He⁺ in a spherical cavity with a harmonic potential: hypervirial bounds

In atomic units, H = −½∇² − 2/r + 0.125r² acts in the 3D continuum region r < 1.5, with ψ = 0 at r = 1.5. Use moments of the density to locate E, the lowest level with ℓ = 1, and its force on the wall at r = R = 1.5, meaning −∂E/∂R at fixed potential. Levels are counted within that sector.

Bounds, including intermediate ones, are rounded outwards (lower ones down, upper ones up), and the e at which the search starts is rounded down. Gaps come from the printed numbers.

With r = 1.5x and e = 4.5E, u = r × (radial function) obeys −u″ + Qu = eu, where Q = 2/x² − 6/x + (81/64)x². Let ∫u² dx = 1 and w = u′(1)². For g(0) = 0, the commutator with g∂ + ∂g gives ⟨Dg⟩ = g(1)w, where Dg = ½g‴ + 2(e − Q)g′ − Q′g. So
  g = x: w = 2e + 6⟨1/x⟩ − (81/16)⟨x²⟩
  g = x²: w = 4e⟨x⟩ − 4⟨1/x⟩ + 18 − (243/32)⟨x³⟩
  g = x³: w = 6e⟨x²⟩ − 5 + 30⟨x⟩ − (81/8)⟨x⁴⟩
  g = x⁴: w = 8e⟨x³⟩ + 42⟨x²⟩ − (405/32)⟨x⁵⟩
  g = x⁵: w = 10e⟨x⁴⟩ + 14⟨x²⟩ + 54⟨x³⟩ − (243/16)⟨x⁶⟩
  g = x⁶: w = 12e⟨x⁵⟩ + 40⟨x³⟩ + 66⟨x⁴⟩ − (567/32)⟨x⁷⟩
  g = x⁷: w = 14e⟨x⁶⟩ + 81⟨x⁴⟩ + 78⟨x⁵⟩ − (81/4)⟨x⁸⟩
If Dg > 0 inside and g(1) ≤ 0, the two sides have opposite signs, so no level has that e. Dg is linear in e, so checking two energies excludes all between. The windows below are placed knowing the levels, from local-energy bounds.

The term 0.125r² is at least 0. Removing the wall at r = 1.5 lowers every level, to the Coulomb level n = 1 + 1 = 2, so E ≥ −2²/(2·2²) = −0.5000. The search therefore starts at e = −3.

g = x − 2x² + x³ has g(1) = 0 and
  x·Dg = e(2x − 8x² + 6x³) + 14 − 41x + 30x² − (81/16)x³ + (243/16)x⁴ − (81/8)x⁵.
At e = −3 that is 14 − 47x + 54x² − (369/16)x³ + (243/16)x⁴ − (81/8)x⁵, which stays above 1.4 on 0 < x < 1, coming closest near x = 0.61.
At e = 0 that is 14 − 41x + 30x² − (81/16)x³ + (243/16)x⁴ − (81/8)x⁵, which stays above 0.16 on 0 < x < 1, coming closest near x = 0.66.
This excludes −3 ≤ e ≤ 0.

g = x − 4x³ + 3x⁴ has g(1) = 0 and
  x·Dg = e(2x − 24x³ + 24x⁴) + 6 + 20x − 120x² + (1935/16)x³ + (81/2)x⁵ − (1215/32)x⁶.
At e = 0 that is 6 + 20x − 120x² + (1935/16)x³ + (81/2)x⁵ − (1215/32)x⁶, which stays above 1.7 on 0 < x < 1, coming closest near x = 0.52.
At e = 2 that is 6 + 24x − 120x² + (1167/16)x³ + 48x⁴ + (81/2)x⁵ − (1215/32)x⁶, which stays above 0.39 on 0 < x < 1, coming closest near x = 0.56.
This excludes 0 ≤ e ≤ 2.

g = 2x + 2x² − 12x³ + 15x⁵ − 7x⁶ has g(1) = 0 and
  x·Dg = e(4x + 8x² − 72x³ + 150x⁵ − 84x⁶) + 4 + 96x − 360x² + (1599/8)x³ + (8237/16)x⁴ − (681/2)x⁵ − (3645/16)x⁷ + (3969/32)x⁸.
At e = 2 that is 4 + 104x − 344x² + (447/8)x³ + (8237/16)x⁴ − (81/2)x⁵ − 168x⁶ − (3645/16)x⁷ + (3969/32)x⁸, which stays above 3.9 on 0 < x < 1, coming closest near x = 0.51.
At e = 4 that is 4 + 112x − 328x² − (705/8)x³ + (8237/16)x⁴ + (519/2)x⁵ − 336x⁶ − (3645/16)x⁷ + (3969/32)x⁸, which stays above 0.15 on 0 < x < 1, coming closest near x = 0.55.
This excludes 2 ≤ e ≤ 4.

g = 2x + 2x² − 174x³ + 740x⁴ − 1211x⁵ + 875x⁶ − 234x⁷ has g(1) = 0 and
  x·Dg = e(4x + 8x² − 1044x³ + 5920x⁴ − 12110x⁵ + 10500x⁶ − 3276x⁷) + 4 + 906x − 5220x² + (112927/8)x³ − (486547/16)x⁴ + (162231/4)x⁵ − (220941/8)x⁶ + (294273/16)x⁷ − (496125/32)x⁸ + (9477/2)x⁹.
At e = 20 that is 4 + 986x − 5060x² − (54113/8)x³ + (1407853/16)x⁴ − (806569/4)x⁵ + (1459059/8)x⁶ − (754047/16)x⁷ − (496125/32)x⁸ + (9477/2)x⁹, which stays above 2.3 on 0 < x < 1, coming closest near x = 0.35.
At e = 23 that is 4 + 998x − 5036x² − (79169/8)x³ + (1692013/16)x⁴ − (951889/4)x⁵ + (1711059/8)x⁶ − (911295/16)x⁷ − (496125/32)x⁸ + (9477/2)x⁹, which stays above 0.52 on 0 < x < 1, coming closest near x = 0.75.
This excludes 20 ≤ e ≤ 23.

Local-energy bounds show that the lowest level is the only one between e = 4 and 20, with the next Δ ≈ 36.6 higher. For each degree of g, linear programs extend chains of excluded windows inwards from those two values until the steps become small, each aimed part of the way to the known level and checked exactly. On what is left, any g with g(1) = 1 puts w between the extremes of Dg.
degree | new windows | e ≥ | e ≤ | gap/Δ | w ≥ | w ≤ | seconds
4 | 0 | 4 | 20 | 0.44 | 17 | 53 | 0.07
6 | 1 | 4 | 20 | 0.44 | 19 | 52 | 0.1
8 | 17 | 8.8 | 10.2 | 0.038 | 28.0 | 30.8 | 0.4
10 | 21 | 9.0860 | 9.0936 | 2.1e-4 | 28.535 | 28.552 | 0.7
12 | 15 | 9.0887 | 9.0910 | 6.3e-5 | 28.5412 | 28.5459 | 0.7
The best of these give 2.01971 ≤ E ≤ 2.02023, and the force w/(2R³) = w/6.75 lies between 4.22832 and 4.22903.

The eigenfunction has e ≈ 9.089, ⟨1/x⟩ ≈ 2.0109, ⟨x⟩ ≈ 0.55638 and ⟨x²⟩ ≈ 0.33614 (uncertified), so the first relation reads w ≈ 18.178 + 12.065 − 1.702 ≈ 28.5.